He⁺ in a spherical cavity with a harmonic potential: Temple and Lehmann bounds

In atomic units, H = −½∇² − 2/r + 0.005r² acts in the 3D continuum region r < 5, with ψ = 0 at r = 5. Enclose E, the second level with ℓ = 2. Levels are counted within that sector.

Bounds, including intermediate ones, are rounded outwards (lower ones down, upper ones up). Gaps and percentages come from the printed numbers.

If E < ρ ≤ E₃, the third level, then (H − E)(H − ρ) ≥ 0. That gives Temple's E ≥ ⟨H⟩ − variance/(ρ − ⟨H⟩) whenever ⟨H⟩ < ρ. The term 0.005r² is at least 0. Removing the wall at r = 5 lowers every level, to the Coulomb level n = 2 + 3 = 5, so E₃ ≥ −2²/(2·5²) = −0.08000. A share 0.27 of the kinetic energy holds −2/r above its level n = 3, −(2/9)/0.27. The other 0.73 sees the empty cavity, whose third level exceeds 3.037, so E₃ ≥ 0.73·3.037 − (2/9)/0.27 ≥ 1.393. The tangent 2/r ≤ (51/32)/r² + 32/51 turns the empty cavity's Bessel order 5/2 into 7/4. That function's third positive zero exceeds 11.263, so E₃ ≥ 11.263²/50 − 32/51 ≥ 1.909. Rounding down, take ρ = 1.9.

Put r = 5x and write the radial function as r² f(x). On 0 < x < 1,
  Hf = [−4x f″ − 24f′ − (80 − 25x³)f]/(200x).
The measure is x⁶ dx, and f needs f(1) = 0. The first three basis functions are
  f₁ = 1 − x,  Hf₁ = −(7/25)/x + 2/5 + (1/8)x² − (1/8)x³
  f₂ = x − x²,  Hf₂ = −(3/25)/x − 3/25 + (2/5)x + (1/8)x³ − (1/8)x⁴
  f₃ = x² − x³,  Hf₃ = −7/25 + (2/25)x + (2/5)x² + (1/8)x⁴ − (1/8)x⁵
i, j | ⟨fᵢ, fⱼ⟩ | ⟨fᵢ, Hfⱼ⟩ | ⟨Hfᵢ, Hfⱼ⟩
1, 1 | 1/252 | 101/138600 | 4904173/3603600000
1, 2 | 1/360 | 59/79200 | ≈0.00162236777
2, 2 | 1/495 | 2813/3603600 | 3538009/1801800000
1, 3 | 1/495 | 361/514800 | 647677/360360000
2, 3 | 1/660 | 9019/12012000 | ≈0.00220869564
3, 3 | 1/858 | 6649/9009000 | ≈0.00252268873

The 2×2 secular equation 1201200ε² − 1722920ε + 55507 = 0 has roots 0.032975 and 1.4014 (rounded up), so E ≤ 1.4014. Lehmann's vector, which maximizes the Temple bound, is near
  f = 2f₁ − f₂ = 2 − 3x + x²,
  Hf = −(11/25)/x + 23/25 − (2/5)x + (1/4)x² − (3/8)x³ + (1/8)x⁴,
with ⟨H⟩ = 2579/24440 ≈ 0.1055 and variance 0.1242. Subtracting 0.1242/1.795 ≈ 0.0692 gives E ≥ 0.0363.
The 3×3 secular equation ε³ − 4.38451ε² + 3.13649ε − 0.0531705 ≈ 0 has roots 0.017373, 0.87692 and 3.4903 (rounded up), so E ≤ 0.87692. Lehmann's vector is near
  f = 11f₁ − 28f₂ + 16f₃ = 11 − 39x + 44x² − 16x³,
  Hf = (7/25)/x + 82/25 − (248/25)x + (311/40)x² − (39/8)x³ + (11/2)x⁴ − 2x⁵,
with ⟨H⟩ = 38851/43150 ≈ 0.90037 and variance 0.07041. Subtracting 0.07041/0.9996 ≈ 0.07044 gives E ≥ 0.8299.

More polynomials close the gap, which is given relative to Δ = E₃ − E ≈ 1.27:
functions | Ritz upper | Temple with Ritz's vector | Lehmann lower | gap/Δ | seconds
2 | 1.5 | −4.8 | 0.0 | 1.2 | 0.002
3 | 0.877 | 0.648 | 0.830 | 0.037 | 0.003
4 | 0.8569 | 0.8519 | 0.8533 | 0.0028 | 0.004
5 | 0.8562 | 0.8519 | 0.8550 | 9.4e-4 | 0.006
7 | 0.8559573 | 0.8559447 | 0.8559526 | 3.7e-6 | 0.01
9 | 0.8559569684 | 0.8559569565 | 0.8559569639 | 3.5e-9 | 0.02

The lower bound that each floor gives, with three functions (the last is min Hψ/ψ for a polynomial with two nodes):
floor | ρ | Lehmann
free atom | −0.08 | no bound
shared kinetic energy | 1.393 | 0.7606
inverse-square tangent | 1.909 | 0.8310
local energy | 2.13 | 0.8435
At ρ = 1.9, raising the lower bound from 0.830 to 0.8559569639 closes 55% of the 3-function gap.

Local-energy bounds on the lowest level at four values of ℓ:
ℓ | lower | upper
0 | −1.9963 | −1.9962
1 | −0.4488 | −0.4487
2 | 0.0166 | 0.0167
3 | 0.4081 | 0.4082
So E lies above the lowest levels of ℓ = 0, 1, 2 and 3.